A moment bootstrap for the spinless t–V model on a two-dimensional net with hexagons, 10-rings and six sites per cell at n = 1/3

Spinless fermions move on an infinite two-dimensional lattice with sites A, B, C, D, E and F in each cell. Each cell's bonds, with the far end's cell offset in brackets, are of four types:
  α: A–E, B–F
  β: B–C, D–E, C–B(1,0), E–D(1,0)
  γ: B–E
  δ: F–A(1,1)
Coordination numbers are 2 for A, C, D and F, and 4 for B and E.

  H = Σ_bonds [−t T_ij + V n_i n_j],

with T_ij = c†_i c_j + h.c. and n_i = c†_i c_i. Here t = 1 and V = 3. There are n = 1/3 fermions per site, or 2 per cell, and e is the ground-state energy per site. Which families of operators raise the lower bound on e most?

Bounds on e are rounded outwards (lower ones down, upper ones up). Gaps and percentages come from the rounded bounds.

For any operators O_a, the matrix ⟨O_a† O_b⟩ is positive semidefinite. The expectation values (moments) of a ground state averaged over the symmetries of H obey this. So the least energy of all symmetric moments that do, and that have the given density, is a lower bound, which a sum of squares certifies. Sites are named by position, so B10 is site B of cell (1,0). The equations of motion
  [c(A11), H] = −[c(F00) + c(E11)] + 3 [n(F00) + n(E11)] c(A11),
  [c(B10), H] = −[c(C00) + c(C10) + c(E10) + c(F10)] + 3 [n(C00) + n(C10) + n(E10) + n(F10)] c(B10),
  [c(C00), H] = −[c(B00) + c(B10)] + 3 [n(B00) + n(B10)] c(C00)
suggest which O to try.

Positive density matrices on single bonds, kept throughout, give e ≥ −0.9606. At that optimum the amplitudes g = ⟨c†_i c_j⟩ around site B have Σg² = 2 × 0.3874² + 0.5000² + 0.3161² ≈ 0.650, above Pauli's limit ⟨n⟩(1 − ⟨n⟩) = 0.500 × 0.500 ≈ 0.250. Operators are taken from windows: those of radius 0 to 4, counted in bonds, around the sites F00 A11 hold 2, 4, 10, 20 and 34 sites. Taking as O every c_i and c†_i in the largest window gives −0.6319. With windows of radius 0, 1, 2, 3 and 4 this bound is −0.9606, −0.9427, −0.6875, −0.6490 and −0.6319.

Upper bounds come from trial states. Uncorrelated sites, filled at random, have energy 4/9. A Hartree–Fock state in a tripled cell (densities that differ by up to 0.57 on equivalent sites) gives e ≤ −0.4200. Separate strips holding 11/12 of the bonds, in matrix-product states of bond dimension 120, give e ≤ −0.4248. A gap is the distance from a lower bound to −0.4248, relative to the energy 4/9 + 0.4248 ≈ 0.8692 gained over the uncorrelated sites.

Each round now tries every remaining family and keeps the best. One-site operators fill the window of radius 4, and the others that of radius 3, which has 19 bonds. Here a pair i, j is a bond; a triple i, j, k is any three connected sites; l is two bonds from i; ñ_i = n_i − ½. Adjoints are included. The 6-site ρ is the density matrix of the sites C00 B10 C10 E10 F10 A21. A ground state also has ⟨[H, O]⟩ = 0, which is tried for number-conserving O of low degree whose equation needs no new moments. Trials above a size limit were skipped. Each entry is the rise of the rounded lower bound, in percent of the distance 0.2071 from −0.6319 to the upper bound, and 0 stands for anything under 0.05.
family | new moments at first | round 1 | round 2 | round 3 | round 4 | round 5
{n_i, c†_i c_j} | 302 | 4.0 | 4.7 | 0.9 | 0.7 | kept
c_i c_j | 48 | 0 | 0 | 0 | 0 | 0
ñ_i c_j | 404 | 48.1 | kept | kept | kept | kept
ñ_i ñ_j | 48 | 0 | 0 | 0 | 0 | 0.3
c†_i c_j c_k | 1317 | 0 | not tried | not tried | not tried | not tried
ñ_i ñ_j c_k | 1492 | 14.9 | not tried | not tried | not tried | not tried
c†_i c_l | 261 | 0 | 0 | 0 | 0 | not tried
c_i c_l | 140 | 0 | 0 | 0 | 0 | 0
6-site ρ | 263 | 48.1 | 10.7 | kept | kept | kept
⟨[H, O]⟩ = 0 | 0 | no equations | 0.8 | 1.4 | kept | kept
Once ñ_i c_j is in, the gain from ⟨[H, O]⟩ = 0 grows from 0% to 0.8%. Most of what 6-site ρ offered in round 1 is also supplied by ñ_i c_j. Most of what {n_i, c†_i c_j} offered in round 2 is also supplied by 6-site ρ.

In the ladder each row adds to those above it. The last columns are some uncertified means at one optimum. Sums and limits use their unrounded values.
added | moments | largest matrix | seconds for this solve alone | lower bound | gap | T_ij on α | n_i n_j on α | T_ij on β | T_ij on γ | T_ij on δ | Σg² | Pauli's limit
bonds only | 11 | 2 | <0.1 | −0.9606 | 62% | 0.632 | 0.000 | 0.775 | 1.000 | 0.400 | 0.650 | 0.250
c_i | 102 | 34 | <0.1 | −0.6319 | 24% | 0.511 | 0.000 | 0.466 | 0.381 | 0.524 | 0.210 | 0.246
ñ_i c_j | 506 | 72 | 0.3 | −0.5323 | 12% | 0.409 | 0.012 | 0.428 | 0.220 | 0.640 | 0.146 | 0.216
6-site ρ | 729 | 72 | 1 | −0.5101 | 9.8% | 0.424 | 0.019 | 0.429 | 0.217 | 0.608 | 0.149 | 0.216
⟨[H, O]⟩ = 0 | 729 | 72 | 0.9 | −0.5073 | 9.5% | 0.429 | 0.021 | 0.424 | 0.211 | 0.618 | 0.147 | 0.220
{n_i, c†_i c_j} | 999 | 73 | 1 | −0.5059 | 9.3% | 0.418 | 0.023 | 0.419 | 0.229 | 0.647 | 0.145 | 0.218
ñ_i ñ_j | 1212 | 92 | 2 | −0.5052 | 9.2% | 0.421 | 0.023 | 0.416 | 0.230 | 0.648 | 0.144 | 0.218

From the bound −0.5052 after round 5, leaving out c_i costs 0.0341; ñ_i c_j costs 0.0229; 6-site ρ costs 0.0101; ⟨[H, O]⟩ = 0 costs 0.0022; {n_i, c†_i c_j} costs 0.0021; ñ_i ñ_j costs 0.0007.

The gap 0.0804 of the best bound splits among the terms of H by the difference of their uncertified means:
term | coefficient per site | mean in the bound | in the best trial state | part of the gap
T_ij on α bonds | −1/3 | 0.421 | 0.333 | 0.029
n_i n_j on α bonds | 1 | 0.023 | 0.028 | 0.005
T_ij on β bonds | −2/3 | 0.416 | 0.360 | 0.037
n_i n_j on β bonds | 2 | 0.007 | 0.013 | 0.012
T_ij on γ bonds | −1/6 | 0.230 | 0.136 | 0.016
n_i n_j on γ bonds | 0.5 | 0.031 | 0.029 | −0.001
T_ij on δ bonds | −1/6 | 0.648 | 0.749 | −0.017
n_i n_j on δ bonds | 0.5 | 0.011 | 0.010 | −0.001

Result: −0.5052 ≤ e ≤ −0.4248, a gap of 9.2%.